How much charge puts OH⁸⁺'s 4fφ level at −2?

An electron in ℝ³ has H = −½Δ − λ(8/r_A + 1/r_B) in atomic units, with A and B fixed 2 apart. 4fφ is the lowest level with axial angular momentum 3. We enclose the coupling λ at which its energy is −2.

Bounds are rounded outwards (lower ones down, upper ones up), and the denominator ⟨P·WP⟩ is rounded down. Gaps come from the printed bounds.

Put ξ = (r_A+r_B)/2, η = (r_B−r_A)/2 and ψ = (x+iy)³e^(−2ξ)P(ξ,η), with AB along z. Times 2r_Ar_B, the equation becomes LP = λWP, with W = 18ξ + 14η ≥ 4 and
LP = −(ξ²−1)(P_ξξ − 4P_ξ) − 8ξ(P_ξ − 2P) − (1−η²)(P_ηη − 4P) + 8ηP_η.
L is symmetric for the weight [(ξ²−1)(1−η²)]³e^(−4ξ), under which ξ and η are independent, with ⟨ξ⟩ = 2141/940, ⟨ξ²⟩ = 2611/470, ⟨η²⟩ = 1/9, ⟨η⁴⟩ = 1/33, ⟨η⁶⟩ = 5/429, ⟨η⁸⟩ = 7/1287 and ⟨η¹⁰⟩ = 7/2431.

λ is the lowest eigenvalue of this problem, and Temple's bound needs a floor ρ under the second. The values of 1/λ are the eigenvalues of the attraction relative to −½Δ + 2. For one charge Z they are (1/2)Z times 1/4 (once), 1/5, 1/6, …, from hydrogen's levels at m = 3. By Weyl's inequality, the sum's second is at most A's second plus B's first. So 1/λ₂ ≤ (4)(1/5) + (1/2)(1/4), and ρ = 40/37 will do. Adding the two top ones already gives λ ≥ 8/9.

L acts as
L(1) = 4 + 16ξ − 4η²,
L(η) = 12η + 16ξη − 4η³,
L(η²) = −2 + 22η² + 16ξη² − 4η⁴,
L(η³) = −6η + 34η³ + 16ξη³ − 4η⁵,
so P = 4 + 7η + 6η² + 2η³ has LP = 4 + 64ξ + 72η + 112ξη + 116η² + 96ξη² + 40η³ + 32ξη³ − 24η⁴ − 8η⁵ and WP = 72ξ + 56η + 126ξη + 98η² + 108ξη² + 84η³ + 36ξη³ + 28η⁴.
Then ⟨P·LP⟩/⟨P·WP⟩ ≈ 1203.99/1312.70, the mean, is between 0.9171 and 0.9172, so λ ≤ 0.9172. The residual f = LP − 0.92WP is
4 − 2.24ξ + 20.48η − 3.92ξη + 25.84η² − 3.36ξη² − 37.28η³ − 1.12ξη³ − 49.76η⁴ − 8η⁵.
Averaged over η, f² is about 46.77 − 36.95ξ + 9.020ξ², and its exact coefficients give ⟨f²⟩ ≤ 12.8. The variance is at most ⟨f²/W⟩/⟨P·WP⟩, and W ≥ 4 puts that under 12.8/(4×1312.70) ≤ 0.00244. Temple's bound, mean − variance/(ρ − mean), is λ ≥ 0.9171 − 0.00244/(40/37 − 0.9172) ≥ 0.902.

Goerisch's device recovers what W ≥ 4 wastes: for any polynomial w, ⟨f²/W⟩ ≤ 2⟨fw⟩ − ⟨Ww²⟩ + ⟨(f−Ww)²⟩/4. From 3.20 at w = 0, the best w of degrees (0,1) in ξ and η gives 2.94 (λ ≥ 0.9034), (1,2) gives 2.13 (λ ≥ 0.9071), (1,4) gives 0.339 (λ ≥ 0.9155), (2,6) gives 0.279 (λ ≥ 0.9158) and (4,8) gives 0.270 (λ ≥ 0.9158).

At w = 0, dropping any term but the 4 from 4 + 7η + 6η² + 2η³ leaves only λ ≤ 0.973 without 7η, [0.422, 0.931] without 6η² and [0.863, 0.919] without 2η³.

Lehmann's method maximizes Temple's bound over all P of given degrees in ξ and η, still with ρ = 40/37. The small w has the same degrees as P, and the large w, which the gap refers to, one more in ξ and two more in η. Each row raises whichever degree turns out to help more.
degrees | λ ≥ (small w) | λ ≥ (large w) | λ ≤ | gap/λ | time
(0,0) | none | 0.821 | 0.976 | 17% | 1 ms
(0,1) | 0.814 | 0.904 | 0.927 | 2.5% | 2 ms
(0,2) | 0.8988 | 0.9138 | 0.9180 | 0.46% | 3 ms
(0,3) | 0.91197 | 0.91606 | 0.91699 | 0.10% | 4 ms
(1,3) | 0.91563 | 0.91644 | 0.91682 | 0.041% | 10 ms
(1,4) | 0.916483 | 0.916692 | 0.916754 | 0.0068% | 20 ms
(2,4) | 0.916635 | 0.916722 | 0.916748 | 0.0028% | 40 ms
(2,5) | 0.9167218 | 0.9167400 | 0.9167456 | 0.00061% | 60 ms
(3,5) | 0.9167384 | 0.9167437 | 0.9167452 | 0.00016% | 0.1 s

By scaling, charges 8 and 1 at the distance 2λ have the energy (−2)/λ². By the virial theorem, distance times energy falls as they part, so OH⁸⁺ at 2 has 4fφ below (−2)/0.916746 ≤ −2.181.